H₄³⁺ as a trapezoid: a lower bound from the local energy, built term by term

An electron moves around these fixed nuclei, with positions (x, y, z) in bohr:
  1: charge 1 at (−0.61, 0.7, 0)
  2: charge 1 at (−0.61, −0.7, 0)
  3: charge 1 at (0.61, 1.4, 0)
  4: charge 1 at (0.61, −1.4, 0)
E is the ground-state energy. In atomic units, without the constant repulsion between the nuclei, H = −∇²/2 + V, where V is the sum over the nuclei of −(charge)/(distance from the nucleus). Write Δ for ∇².
A variational calculation with many Gaussians gives E ≈ −2.4506 (computed). The task is to prove a lower bound without a basis set.

Terms that are alike share a coefficient, and are written as sums:
  Σ is over all the nuclei
  Σ_A is over nuclei 1 and 2
  Σ_B is over nuclei 3 and 4
  Σ_K is over the pair (1, 2), 1.4 apart
  Σ_L is over the pairs (1, 3) and (2, 4), 1.4 apart
  Σ_M is over the pair (3, 4), 2.8 apart
Inside a sum, a is the electron's distance from the first nucleus and b from the second. So |∇a| = 1 and Δa = 2/a, and c = ∇a·∇b is the cosine of the angle between the directions to the two nuclei. Also r² = x² + y² + z².

The local energy of φ = exp(−S) is
  W = Hφ/φ = V + ΔS/2 − |∇S|²/2.
For any state ψ, integration by parts gives ⟨ψ|H − W|ψ⟩ = ∫|∇ψ − ψ∇φ/φ|²/2 ≥ 0, so E ≥ inf W (Barta's inequality). Here S must be finite inside the region. It may have cusps, but no kink across a surface, which would add a delta function to W. W is concave in the coefficients of S, so optimizing them is a convex problem with one constraint for each configuration, and only a few constraints are active. Adding a multiple of f to S changes W at the rate Δf/2 − ∇S·∇f. It can raise the best bound by at most its coefficient times the sum of these rates, weighted by the active constraints' Lagrange multipliers. Limits are for ε → 0⁺. Where W diverges, the constraint is that its leading coefficient is not negative, and the rates are those of that coefficient. The rates use the printed coefficients. Multipliers and optimized values are only computed. The multipliers add up to 1, apart from those where W diverges, and negligible ones are left out. “Proved” means that W ≥ the bound was verified for all configurations by interval arithmetic on boxes, with 1/r as a coordinate far away, and with each pole bounded through its coefficient. Proved bounds are rounded down, and the gaps and their percentages come from the bounds and E as printed.

Start with S = α Σ_A(a) + β Σ_B(a), a product of orbitals on all the nuclei. W's poles at the nuclei must not be negative, so α ≥ 1 and β ≥ 1. But far away all the ∇a are parallel, so |∇S|² tends to at least 16, and the best bound is only −8. S needs each cusp only near its own nucleus.

Each new term comes from a scan of simple ones, with additive constants sized from the variational calculation. Every candidate in turn is added, with all the coefficients roughly optimized, and one is picked by how close its bound comes to the computed E, with a penalty for a long formula. The other candidates shown are sampled afterwards, favouring those that gain, but leaving out any that beat it or nearly tie. Pairs of the candidates shown are tried too, though some may be skipped. A pair is kept only if it looks clearly better than those tried that include the term picked and have no tiny coefficient. The search also tries dropping a term that it added earlier, or changing any additive constant in it. These tries are reported only when they are adopted.

Round 1. About 150 candidates are tried for a term γf, including these:
  f = Σ_B(ln(3 + a)), Δf = Σ_B(2/(a(3 + a)) − 1/(3 + a)²).
  f = Σ_M(ab/(3 + a + b)), Δf = Σ_M(2a/(b(3 + a + b)) + 2b/(a(3 + a + b)) + 2c/(3 + a + b) − 2a(2 + c)/(3 + a + b)² − 2b(2 + c)/(3 + a + b)² + 4ab(1 + c)/(3 + a + b)³).
  f = x/(3 + r²)², Δf = 24r²x/(3 + r²)⁴ − 20x/(3 + r²)³.
  f = ln(1.5 Σ_A(exp(−0.8a)) + Σ_B(exp(−0.8a))).
  f = x²/(3 + r²)², Δf = 2/(3 + r²)² − 28x²/(3 + r²)³ + 24r²x²/(3 + r²)⁴.
With all the coefficients optimized again:
  f | best γ | bound
  Σ_B(ln(3 + a)) | 12 | −4.54
  Σ_M(ab/(3 + a + b)) | 4.3 | −3.97
  x/(3 + r²)² | no gain (meaning under about 1% of what is left to gain)
  ln(1.5 Σ_A(exp(−0.8a)) + Σ_B(exp(−0.8a))) | −2.2 | −2.52
  x²/(3 + r²)² | no gain
Keep ln(1.5 Σ_A(exp(−0.8a)) + Σ_B(exp(−0.8a))), so that S = α Σ_A(a) + β Σ_B(a) + γ ln(1.5 Σ_A(exp(−0.8a)) + Σ_B(exp(−0.8a))).
With γ = −2.2, β = 0.04 and α = 0.009, E ≥ −2.529 is proved, which leaves a gap of 0.078 to the computed E.
At the optimum, the active constraints are:
  (1) (−0.51, 0.63, 0.66), 0.67 from nucleus 1: multiplier 0.94
  (2) (0.7, 1.59, 0), 0.21 from nucleus 3: multiplier 0.06

Round 2. About 150 candidates are tried for a term δf, including these:
  f = Σ_M(ln(a + b)), Δf = Σ_M(2/(a(a + b)) + 2/(b(a + b)) − 2(1 + c)/(a + b)²).
  f = Σ_K(ln(a + b)), Δf = Σ_K(2/(a(a + b)) + 2/(b(a + b)) − 2(1 + c)/(a + b)²).
  f = x/(3 + r²)².
  f = √(3 + r²), Δf = 3/√(3 + r²) − r²/((3 + r²)√(3 + r²)).
With all the coefficients optimized again:
  f | rates at (1), (2) | weighted sum | best δ | bound
  Σ_M(ln(a + b)) | −0.10, 0.37 | −0.072 | −0.11 | −2.520
  Σ_K(ln(a + b)) | −0.22, −0.68 | −0.25 | −0.091 | −2.508
  x/(3 + r²)² | 0.028, 0.00053 | 0.026 | 0.15 | −2.523
  √(3 + r²) | 0.12, −0.74 | 0.068 | 0.71 | −2.488
Keep √(3 + r²), so that S = α Σ_A(a) + β Σ_B(a) + γ ln(1.5 Σ_A(exp(−0.8a)) + Σ_B(exp(−0.8a))) + δ√(3 + r²).
With δ = 0.7, γ = −2.7, β = −0.16 and α = −0.25, E ≥ −2.49 is proved, which leaves a gap of 0.039.
At the optimum, the active constraints are:
  (1) (−0.47, 1.05, 0.56), 0.68 from nucleus 1: multiplier 0.77
  (2) (0, 0.8, 0), 0.62 from nucleus 1: multiplier 0.16
  (3) (−0.7, 0, 0), 0.71 from nuclei 1 and 2: multiplier 0.07

Round 3. About 140 candidates are tried for a term ηf, including these:
  f = ln(Σ(a)), for which, with m for the sum, ∇m = Σ((1)∇a), Δm = Σ(2/a) and Δf = Δm/m − |∇m|²/m².
  f = Σ_K(ln(a + b)).
  f = Σ_A(a²/(1 + a)), Δf = Σ_A(6/(1 + a) − 6a/(1 + a)² + 2a²/(1 + a)³).
  f = Σ_A(√(1 + a²)), Δf = Σ_A(3/√(1 + a²) − a²/((1 + a²)√(1 + a²))).
  f = Σ_L(ln(3 + (a − b)²)), Δf = Σ_L(4(a − b)/(a(3 + (a − b)²)) − 4(a − b)/(b(3 + (a − b)²)) + 4(1 − c)/(3 + (a − b)²) + 8(a − b)²(c − 1)/(3 + (a − b)²)²).
With all the coefficients optimized again:
  f | rates at (1), (2), (3) | weighted sum | best η | bound
  ln(Σ(a)) | −0.22, 0.56, 0.54 | −0.042 | −0.036 | −2.487
  Σ_K(ln(a + b)) | −0.45, 0.21, 1.9 | −0.18 | −0.037 | −2.484
  Σ_A(a²/(1 + a)) | −0.16, 1.0, 2.2 | 0.19 | 0.091 | −2.475
  Σ_A(√(1 + a²)) | −0.090, 1.0, 2.1 | 0.24 | 0.093 | −2.474
  Σ_L(ln(3 + (a − b)²)) | 0.50, 1.4, −1.2 | 0.53 | 0.023 | −2.481
Keep Σ_A(√(1 + a²)), so that S = α Σ_A(a) + β Σ_B(a) + γ ln(1.5 Σ_A(exp(−0.8a)) + Σ_B(exp(−0.8a))) + δ√(3 + r²) + η Σ_A(√(1 + a²)).
With η = 0.09, δ = 0.5, γ = −2.56, β = −0.105 and α = −0.242, E ≥ −2.475 is proved, which leaves a gap of 0.024.
At the optimum, the active constraints are:
  (1) (−0.5, 1.1, 0.8), 0.90 from nucleus 1: multiplier 0.57
  (2) (−0.24, 0.55, 0), 0.40 from nucleus 1: multiplier 0.32
  (3) (0.5, 1.9, 0), 0.51 from nucleus 3: multiplier 0.11

Round 4. About 130 candidates are tried for a term ζf, including these:
  f = y²/√(0.3 + r²), Δf = −7y²/((0.3 + r²)√(0.3 + r²)) + 3r²y²/((0.3 + r²)²√(0.3 + r²)) + 2/√(0.3 + r²).
  f = Σ_A(1/(1 + a²)), Δf = Σ_A(8a²/(1 + a²)³ − 6/(1 + a²)²).
  f = x²/(1 + r²), Δf = 2/(1 + r²) − 14x²/(1 + r²)² + 8r²x²/(1 + r²)³.
  f = Σ_L(ab/(0.3 + a + b)), Δf = Σ_L(2a/(b(0.3 + a + b)) + 2b/(a(0.3 + a + b)) + 2c/(0.3 + a + b) − 2a(2 + c)/(0.3 + a + b)² − 2b(2 + c)/(0.3 + a + b)² + 4ab(1 + c)/(0.3 + a + b)³).
With all the coefficients optimized again:
  f | rates at (1), (2), (3) | weighted sum | best ζ | bound
  y²/√(0.3 + r²) | −0.57, −0.40, −2.2 | −0.69 | −0.012 | −2.4685
  Σ_A(1/(1 + a²)) | 0.63, −1.5, 0.47 | −0.069 | −0.0074 | −2.4733
  x²/(1 + r²) | 0.22, 0.75, 0.19 | 0.39 | 0.029 | −2.4640
  Σ_L(ab/(0.3 + a + b)) | −0.66, 0.97, −0.73 | −0.15 | −0.034 | −2.4710
Keep x²/(1 + r²), so that S = α Σ_A(a) + β Σ_B(a) + γ ln(1.5 Σ_A(exp(−0.8a)) + Σ_B(exp(−0.8a))) + δ√(3 + r²) + η Σ_A(√(1 + a²)) + ζx²/(1 + r²).
With ζ = 0.028, η = 0.11, δ = 0.49, γ = −2.595, β = −0.121 and α = −0.255, E ≥ −2.4647 is proved, which leaves a gap of 0.014.

So far, S = −0.255 Σ_A(a) − 0.121 Σ_B(a) − 2.595 ln(1.5 Σ_A(exp(−0.8a)) + Σ_B(exp(−0.8a))) + 0.49√(3 + r²) + 0.11 Σ_A(√(1 + a²)) + 0.028x²/(1 + r²)
gives E ≥ −2.4647. The gap is 0.58% of the binding energy, −E.

The search went further. Those steps are left out, as each gained little or was not proved, but they did lead to a better bound. The best one proved is E ≥ −2.4628, which leaves a gap of 0.012, and comes from
  S = −0.279 Σ_A(a) − 0.1472 Σ_B(a) − 2.64 ln(1.5 Σ_A(exp(−0.8a)) + Σ_B(exp(−0.8a))) + 0.57√(3 + r²) + 0.11 Σ_A(√(1 + a²)) + 0.035x²/(1 + r²) + 0.02z²/(1 + r²)².